Certified correlations of a spin-(3/2, ½, ½, ½, ½) Heisenberg strip with five sites and one square per cell

Each cell n ∈ ℤ has spins aₙ, bₙ, cₙ, dₙ and fₙ of lengths 3/2, ½, ½, ½ and ½ (ħ = 1), and

H = Σₙ [aₙ·bₙ + cₙ·dₙ + aₙ·cₙ + 0.5 (bₙ·dₙ + cₙ·fₙ + fₙ·aₙ₊₁)].

Bound the mean of O = cₙ·dₙ, averaged over n, in every ground state, and then other correlations.

Bounds, including those on probabilities, are rounded outwards (lower ones down, upper ones up). Widths and probabilities come from the printed bounds.

The spectrum of O runs from −0.75 to 0.25. A matrix-product state of bond dimension χ = 48 has energy at most U = −3.4654 per cell. A ground state of H is a trial state for H + tΣₙO, so if that operator's energy is at least L(t), then t⟨O⟩ ≥ L(t) − U.

For t = 0.5, that operator is the sum of the translates of

K = a₂·b₂ + 1.5 c₂·d₂ + a₂·c₂ + 0.5 b₂·d₂ + 0.5 c₂·f₂ + 0.5 f₁·a₂.

The lowest sectors of K begin at −3.520 for total spin 0, −3.713 for 1 and −2.905 for 2. So ⟨O⟩ ≥ (−3.713 + 3.4654)/0.5 ≥ −0.496.

For t = −0.5, take

K = a₂·b₂ + 0.5 c₂·d₂ + a₂·c₂ + 0.5 b₂·d₂ + 0.5 c₂·f₂ + 0.5 f₁·a₂.

The lowest sectors of K begin at −3.170 for total spin 0, −3.3293 for 1 and −2.578 for 2. So ⟨O⟩ ≤ (−3.330 + 3.4654)/(−0.5) ≤ −0.270.

Averaged over translations, any state's density matrix on the consecutive sites a₁, b₁, c₁, d₁, f₁, a₂, b₂, c₂, d₂ (written a₁…d₂) has equal marginals on its first and last four spins. Minimizing the energy over all such matrices, at round values of t picked with hindsight from the optimization below, gives:

t | L(t) | ⟨O⟩
−1 | −3.216 | ≤ −0.249
−0.5 | −3.316 | ≤ −0.298
−0.2 | −3.4082 | ≤ −0.286
0.2 | −3.5655 | ≥ −0.501
0.5 | −3.704 | ≥ −0.478
1 | −3.965 | ≥ −0.500

With t optimized for each side (in places only coarsely), and shown rounded, the interval closes as follows. Each row rests on separate certificates, which are not printed. Widths are fractions of the operator's spectral range.

best cluster tried of each length, by L(0) | L(0) | best t found (lower, upper) | ⟨O⟩ | width | time
f₁…f₂ | −3.495 | 0.508, −0.457 | −0.495 to −0.271 | 22% | 0.4 s
d₁…f₂ | −3.493 | 0.58, −0.46 | −0.494 to −0.285 | 21% | 0.2 s
c₁…f₂ | −3.484 | 0.46, −0.39 | −0.480 to −0.307 | 17% | 0.3 s
a₁…d₂ | −3.483 | 0.438, −0.367 | −0.477 to −0.303 | 17% | 1 s

Without any U, a₁…d₂ allows −0.75 to 0.25; with U = −2.37499 (χ = 1), −0.75 to 0.25; with U = −3.208 (χ = 2), −0.670 to −0.017; with U = −3.439 (χ = 4), −0.522 to −0.247; with U = −3.4621 (χ = 8), −0.484 to −0.294. Taking the best of all these bounds on each side gives −0.477 ≤ ⟨O⟩ ≤ −0.307.

The same method bounds other means. The last two columns, from the density matrix that gives L(0) and from the trial state, are uncertified.

operator | spectral range | proved on a₁…d₂ | width | at L(0) | trial state
aₙ·bₙ | 2 | −1.232 to −1.117 | 5.8% | −1.187 | −1.188
cₙ·dₙ | 1 | −0.477 to −0.303 | 17% | −0.397 | −0.394
aₙ·cₙ | 2 | −1.161 to −0.969 | 9.6% | −1.074 | −1.076
bₙ·dₙ | 1 | −0.375 to −0.207 | 17% | −0.292 | −0.290
cₙ·fₙ | 1 | −0.254 to −0.090 | 16% | −0.172 | −0.137
bₙ·cₙ | 1 | 0.226 to 0.25 | 2.4% | 0.244 | 0.244
dₙ·fₙ | 1 | 0.053 to 0.229 | 18% | 0.194 | 0.145
dₙ·aₙ₊₁ | 2 | −0.855 to −0.178 | 34% | −0.718 | −0.477
fₙ·bₙ₊₁ | 1 | 0.230 to 0.25 | 2.0% | 0.247 | 0.246

These averages over n have consequences. The spins aₙ and bₙ are entangled for at least some n, as −1.117 < −0.75, the limit for separable states. The spins cₙ and dₙ are entangled for at least some n, as −0.307 < −0.25, and form a singlet with mean probability 55.7 to 72.7%. The spins aₙ and cₙ are entangled for at least some n, as −0.969 < −0.75.